Whole electrons as constraints: NPN⁻ as the P–N1 bond stretches, (8e, 8o)

The model geometry is linear, with these bond lengths in Å: each P–N 1.52. From there P–N1 is set to r = 1.52, 3, 3.8 and 4.9 Å, the pieces moving rigidly. At each point H is the Coulomb Hamiltonian of 8 electrons in the 8 active orbitals of a ¹A₁ CASSCF/def2-SVP solution, with 11 inner orbitals (7 a₁, 2 b₁, 2 b₂) kept full. This finite model is defined by its integrals in double precision, and its lower bounds say nothing about the continuum.

The active orbitals are rotated to diagonalize their Löwdin population on one side of the bond, A (N1), assigned to A if that exceeds ½, and made natural within each side. At 4.9 Å, A has orbitals 1, 2 and 3 of these (C2v labels):
1 (b₁): N1 2pπ
2 (b₂): N1 2pπ
3 (a₁): N1 2pσ
4 (a₁): σ(P–N2); P 3s 49%, N2 2p 40%
5 (a₁): mixed σ; P 3p 45%, P 3s 31%
6 (b₂): π*(P–N2); N2 2p 53%, P 3p 43%
7 (b₁): π*(P–N2); P 3p 42%, N2 2p 27%, non-valence 31%
8 (a₁): σ*(P–N2); P 3p 43%, N2 2p 20%, non-valence 12%

E(r) is H's lowest singlet eigenvalue, in millihartree (mEh) from −449.433 hartree, and the stretching energy is E(4.9 Å) − E(1.52 Å). Do the density-matrix lower bounds share out fractions of an electron, and what does it buy to forbid that?

Energy bounds are rounded outwards (lower ones down, upper ones up). The gaps and percentages that follow come from the printed numbers.

⟨H⟩ is linear in the one- and two-electron density matrices (the moments), so its minimum under conditions that every state obeys is a lower bound, here certified in interval arithmetic. The minimizing moments are called the optimum. With annihilators a, occupations n = a†a and their total N, ⟨B†B⟩ ≥ 0 for any linear combination B of monomials aa (D), a†a† (Q) or a†a (G). For aaa (T1) or a†aa (T2), the three-electron terms cancel in ⟨B†B + BB†⟩ ≥ 0. The moments are spin-invariant, and obey the sum rules ⟨X(N − 8)⟩ = ⟨XS_z⟩ = 0 for X = 1 or a†a.

A count K, meaning a sum of occupations with integer coefficients, has integer eigenvalues, so ⟨(K − j)(K − j − 1)⟩ ≥ 0 for every whole j. This cut is linear in the moments. It says that if ⟨K⟩ has the fractional part f, then K's variance is at least f(1 − f), where G only asks for 0.

Full CI gives a numerically exact trial state Ψ, and a stretching energy of 238.99 mEh. Each lower bound below is followed by its gap to the trial energy, as a share of that. N_A counts the active electrons on A, and is listed by its mean and variance (rounded and uncertified). A ! marks a variance that no state could have.
r | E ≤ | N_A in Ψ | E ≥ by DQG | its N_A | E ≥ by DQG+T1+T2 | its N_A
1.52 Å | −0.146 | 3.645, 0.742 | −9.54 (3.9%) | 3.641, 0.707 | −1.013 (0.36%) | 3.644, 0.735
3 Å | 228.61 | 3.388, 0.251 | 199.4 (12%) | 3.444, 0.143 ! | 220.32 (3.5%) | 3.425, 0.182 !
3.8 Å | 238.103 | 3.010, 0.010 | 216.6 (9.0%) | 3.231, 0.013 ! | 236.07 (0.85%) | 3.065, 0.019 !
4.9 Å | 238.844 | 3.000, 0.000 | 214.3 (10%) | 3.247, 0.008 ! | 236.19 (1.1%) | 3.080, 0.012 !
So at 4.9 Å, DQG and DQG+T1+T2 share the charge between the sides as no state or mixture of states could.

At 4.9 Å, Ψ has the leading weights |21022100⟩ 0.513, |01222100⟩ 0.472, |21020120⟩ 0.0035, |01220120⟩ 0.0032 (digits are occupations), and the mean occupations 1.04, 1.00, 0.96, 1.99, 1.98, 1.00, 0.02, 0.01. The DQG optimum has 1.38, 0.85, 1.01, 1.98, 1.93, 0.79, 0.03, 0.02. Another singlet lies within 1 mEh of Ψ, so a difference in occupations need not be an error. A search over coefficients 0 and ±1 now adds, at first one at a time, cuts that are violated by over 0.001 (n with no arrow counts both spins). Each line describes the optimum under the cuts above it, only the first few are shown, and a sum marked ≈ was taken before rounding. From DQG, each line's cut is the best of up to six tried, except an opening one for N_A.

From DQG, where E ≥ 214.3:
K = N_A = n₁ + n₂ + n₃ has the mean 1.384 + 0.850 + 1.014 ≈ 3.247 and, from its terms' variances and covariances, the variance 0.744 + 0.357 + 0.342 + 2(−0.385 − 0.322 − 0.010) ≈ 0.008, below 0.247×0.753 = 0.186 (in Ψ, 3.000 and 0.000). Imposing ⟨(K − 3)(K − 4)⟩ ≥ 0 gives E ≥ 235.90, with 88% of the gap closed.
K = n₁↑ + n₃ + n₅ + n₆ + n₇↓ − n₂ − n₄↑ has the mean 2.471 and the variance 0.206, below 0.471×0.529 = 0.249 (in Ψ, 2.471 and 0.269). Imposing ⟨(K − 2)(K − 3)⟩ ≥ 0 gains next to nothing.

From DQG+T1+T2, where E ≥ 236.19:
K = N_A = n₁ + n₂ + n₃ has the mean 3.080 and the variance 0.012, below 0.080×0.920 = 0.074 (in Ψ, 3.000 and 0.000). Imposing ⟨(K − 3)(K − 4)⟩ ≥ 0 gives E ≥ 238.832, with 99.5% of the gap closed.

At 3 Å, the orbitals are 1 [N1 2pπ, b₁], 2 [N1 2pπ, b₂], 3 [N1 2pσ, a₁], 4 [σ(P–N2), a₁], 5 [mixed σ, a₁], 6 [π*(P–N2), b₂], 7 [π*(P–N2), b₁] and 8 [σ*(P–N2), a₁], with the first 3 on A. Ψ has the leading weights |22022000⟩ 0.266, |21022100⟩ 0.227, |12022010⟩ 0.227, |01222100⟩ 0.069, and the mean occupations 1.45, 1.45, 0.49, 1.99, 1.94, 0.33, 0.33, 0.02. The DQG optimum has 1.39, 1.39, 0.65, 1.98, 1.88, 0.33, 0.33, 0.03.

From DQG, where E ≥ 199.4:
K = N_A = n₁ + n₂ + n₃ has the mean 1.394 + 1.394 + 0.655 ≈ 3.444 and, from its terms' variances and covariances, the variance 0.510 + 0.510 + 0.743 + 2(−0.089 − 0.361 − 0.361) ≈ 0.143, below 0.444×0.556 = 0.247 (in Ψ, 3.388 and 0.251). Imposing ⟨(K − 3)(K − 4)⟩ ≥ 0 gives E ≥ 209.64, with 35% of the gap closed.
K = n₁ + n₂ + n₃ − n₄↓ has the mean 2.3900 and the variance 0.2338, below 0.3900×0.6100 = 0.2379 (in Ψ, 2.3917 and 0.2560). Imposing ⟨(K − 2)(K − 3)⟩ ≥ 0 gives E ≥ 209.71, with 35% of the gap closed so far.

From DQG+T1+T2, where E ≥ 220.32:
K = N_A = n₁ + n₂ + n₃ has the mean 3.425 and the variance 0.182, below 0.425×0.575 = 0.244 (in Ψ, 3.388 and 0.251). Imposing ⟨(K − 3)(K − 4)⟩ ≥ 0 gives E ≥ 223.80, with 42% of the gap closed.

The lower bounds after up to 83 such cuts each (at most 12 a round), with the share of each gap that the cut for N_A alone closes, and that all of them close (– if the search found none violated by over 0.001 at the start, or there was no gap):
r | DQG and cuts | N_A alone | all cuts | DQG+T1+T2 and cuts | N_A alone | all cuts
1.52 Å | −9.47 (3.9%) | – | 0.7% | −1.013 (0.36%) | – | –
3 Å | 209.93 (7.8%) | 35% (E ≥ 209.64) | 36% | 223.80 (2.0%) | 42% (E ≥ 223.80) | 42%
3.8 Å | 235.30 (1.2%) | 82% (E ≥ 234.30) | 87% | 237.911 (0.080%) | 91% (E ≥ 237.911) | 91%
4.9 Å | 237.424 (0.59%) | 88% (E ≥ 235.90) | 94% | 238.832 (0.0050%) | 99.5% (E ≥ 238.832) | 99.5%

At 4.9 Å, DQG with cuts (11 s, the whole search included) is tighter than DQG+T1+T2 without (3.0 s). In this orbital space the stretching energy is at least 214.3 − (−0.146) = 214.446 mEh by DQG, and at least 238.832 − (−0.146) = 238.978 by DQG+T1+T2 and cuts.